Temple and Schur bounds for Cr₄ as a butterfly

All 4 sites are Cr³⁺ (s = 3/2). H = Σ J Sᵢ·Sⱼ over 5 bonds (model values, cm⁻¹):
J = 16 on 1–3, 1–4, 2–3
J = 14 on 2–4
J = 6 on 1–2
Bound E(S), the lowest energy of total spin S, and find the ground state's spin.

Bounds are rounded outwards (lower ones down, upper ones up), and the terms of Schur's sum are rounded up. Errors and differences come from the printed numbers.

With S(…) summing spins, H is H₀ = 6 S₁·S₂ + 16 S(1,2)·S(3,4) plus V = −2 S₂·S₄. If S(1,2) and S(3,4) have spins a and b, H₀ has Kambe's levels ε = −5 a(a+1) − 8 b(b+1) + 8 S(S+1) − 22.5. Also −2 S₂·S₄ ≥ −2×(3/2)×(3/2) = −4.5.

By Weyl, a sector's nth level is at least its nth ε − 4.5; ρ is this bound for n = 2. Its first Kambe state has ⟨H⟩ = η ≥ E, where each bond of V adds J × projection factors × the dot product of the groups it joins. V's squared elements w to other states follow from 6j symbols, and only nonzero ones are listed. Temple gives E ≥ η − Σw/(ρ − η) if η < ρ. The Schur complement gives E ≥ L if L < ρ and Σ w/(ε − 4.5 − L) ≤ η − L.

S = 0, 4 multiplets: (a, b) = (3, 3) at ε = −178.5, (2, 2) at −100.5, (1, 1) at −48.5, (0, 0) at −22.5.
  η = −178.5 − 2×(1/2)×(1/2)×(−12) = −172.5, and ρ = −105.
  To (2, 2) at −100.5: w = 2²×63/80 = 3.15
  Temple: E ≥ −172.5 − 3.15/67.5 ≥ −172.5467.
  Schur: L = −172.5467 works, as 3.15/67.5467 ≤ 0.0466345 ≤ 0.0467.

S = 1, 9 multiplets: (a, b) = (3, 3) at ε = −162.5, (2, 3) at −132.5, (3, 2) at −114.5, (2, 2) at −84.5, …
  η = −162.5 − 2×(1/2)×(1/2)×(−11) = −157, and ρ = −137.
  To (2, 3) at −132.5: w = 2²×1/4 = 1
  To (3, 2) at −114.5: w = 2²×1/4 = 1
  To (2, 2) at −84.5: w = 2²×7/10 = 2.8
  Temple: E ≥ −157 − 4.8/20 ≥ −157.2400.
  Schur: L = −157.1171 works, as 1/20.1171 + 1/38.1171 + 2.8/68.1171 ≤ 0.04971 + 0.02624 + 0.04111 = 0.11706 ≤ 0.1171.

Diagonalization certifies −172.542020 ≤ E(0) ≤ −172.542019. Errors from that upper end, relative to η − E ≈ −172.5 + 172.542019 = 0.042019, with Schur and Ritz keeping the lowest Kambe states exactly:
  Weyl: ≥ −183 (24889%)
  Temple: ≥ −172.5467 (11%)
  1 state: ≥ −172.5467 (11%), ≤ −172.5 (100%)
  2 states: ≥ −172.542022 (<0.01%), ≤ −172.541976 (0.10%)
With the true second level, about −97.6503, in place of ρ, Temple's formula would give −172.5 − 3.15/74.8497 ≈ −172.542084, an error of 0.15%.

For other spins Weyl gives E(2) ≥ −135 from (3, 3), E(3) ≥ −87 from (3, 3), E(4) ≥ −23 from (3, 3), and no less for the rest. So S = 0 is lowest, by between −157.1171 + 172.542019 = 15.424919 and −157 + 172.54202 = 15.54202 cm⁻¹.